Smearing bounds for an electron gas in two bands

Point charges Z fill space on a rigid background of charge density −3/(4πr_s³), with Coulomb forces, in Hartree units. We bound the ground-state energy per particle, ε, at r_s = 0.5, 2, 15 and 50.

Species | Fixed share | Z | Principal masses | Statistics
A | 0.4 | 1 | 1, 1, 5 | Fermi, two flavours
B | 0.6 | 1 | 2, 2, 40 | Fermi, twelve flavours

Bounds are rounded outwards (lower ones down, upper ones up) unless marked ≈, and each species' trial energy is rounded up. Gaps come from the printed numbers.

Following Lieb and Narnhofer, smear each charge over a radius R, with a share Q(y) of it within yR. By Newton's theorem that lowers the repulsion, and with the self-energies Z²α/R added the electrostatic energy is positive. Here α = (1 + ∫₀¹Q²/y² dy)/2. The background costs ZβR²/(2r_s³) more, with β = ∫₀¹y² dQ. The best R = r_s∛(Zα/β) bounds the potential energy by −cZ^(5/3)/r_s, where c = (3/2)∛(α²β).

(a) The density ∝ (1 + y)(1 − y⁵)/y has Q = (84/95)y² + (56/95)y³ − (24/95)y⁷ − (21/95)y⁸, so Q²/y² = (7056/9025)y² + (9408/9025)y³ + (3136/9025)y⁴ − (4032/9025)y⁷ − (6216/9025)y⁸ − (2352/9025)y⁹ + (576/9025)y¹² + (1008/9025)y¹³ + (441/9025)y¹⁴. Then 2α = 1 + 2352/9025 + 2352/9025 + 3136/45125 − 504/9025 − 2072/27075 − 1176/45125 + 576/117325 + 72/9025 + 147/45125 = 2549048/1759875, and β = 42/95 + 168/475 − 56/285 − 84/475 = 602/1425. So ∛(α/β) = 1.197 and c ≤ 0.9077.

(b) The density ∝ (1 + 3y³)(1 − y⁴)/y has Q = (5/6)y² + y⁵ − (5/18)y⁶ − (5/9)y⁹, so Q²/y² = (25/36)y² + (5/3)y⁵ − (25/54)y⁶ + y⁸ − (40/27)y⁹ + (25/324)y¹⁰ − (10/9)y¹² + (25/81)y¹³ + (25/81)y¹⁶. Then 2α = 1 + 25/108 + 5/18 − 25/378 + 1/9 − 4/27 + 25/3564 − 10/117 + 25/1134 + 25/1377 = 628462/459459, and β = 5/12 + 5/7 − 5/24 − 5/11 = 865/1848. So ∛(α/β) = 1.135 and c ≤ 0.9041.

(c) The density ∝ (1 + y)(1 − y⁴) has Q = (56/53)y³ + (42/53)y⁴ − (24/53)y⁷ − (21/53)y⁸, so Q²/y² = (3136/2809)y⁴ + (4704/2809)y⁵ + (1764/2809)y⁶ − (2688/2809)y⁸ − (4368/2809)y⁹ − (1764/2809)y¹⁰ + (576/2809)y¹² + (1008/2809)y¹³ + (441/2809)y¹⁴. Then 2α = 1 + 3136/14045 + 784/2809 + 252/2809 − 896/8427 − 2184/14045 − 1764/30899 + 576/36517 + 72/2809 + 147/14045 = 7983856/6025305, and β = 168/265 + 28/53 − 56/159 − 84/265 = 392/795. So ∛(α/β) = 1.103 and c ≤ 0.9007.

The uniform ball has α = β = 3/5 and c = 9/10, the best of these. Ideal Fermi seas, with the masses' geometric mean, bound the kinetic energy by (0.4 × 0.35080 + 0.6 × 0.043850)/r_s² ≈ 0.16663/r_s². From above, fermions take the best of a Fermi sea, a polarized one and a polarized determinant of Gaussians on a bcc lattice. The species are either mixed but independent, or apart in neutral domains, and the table has each one's energy per particle.

r_s | 0.5 | 2 | 15 | 50
ε ≥, (a) | −1.149 | −0.4122 | −0.05978 | −0.01809
ε ≥, (b) | −1.142 | −0.4104 | −0.05954 | −0.01802
ε ≥, (c) | −1.135 | −0.4087 | −0.05931 | −0.01795
ε ≥, uniform balls | −1.134 | −0.4084 | −0.05926 | −0.01794
A mixed | 0.765 (sea) | −0.0720 (sea) | −0.03002 (crystal) | −0.01090 (crystal)
B mixed | −0.180 (sea) | −0.1464 (polarized) | −0.03863 (crystal) | −0.01319 (crystal)
ε ≤, mixed | 0.198 | −0.1166 | −0.03518 | −0.01227
A apart | 1.718 (sea) | −0.0553 (sea) | −0.03766 (crystal) | −0.01428 (crystal)
B apart | −0.175 (sea) | −0.1610 (polarized) | −0.04464 (crystal) | −0.01543 (crystal)
ε ≤, apart | 0.583 | −0.1187 | −0.04184 | −0.01497
best gap/(0.9/r_s) | 74% | 64% | 29% | 17%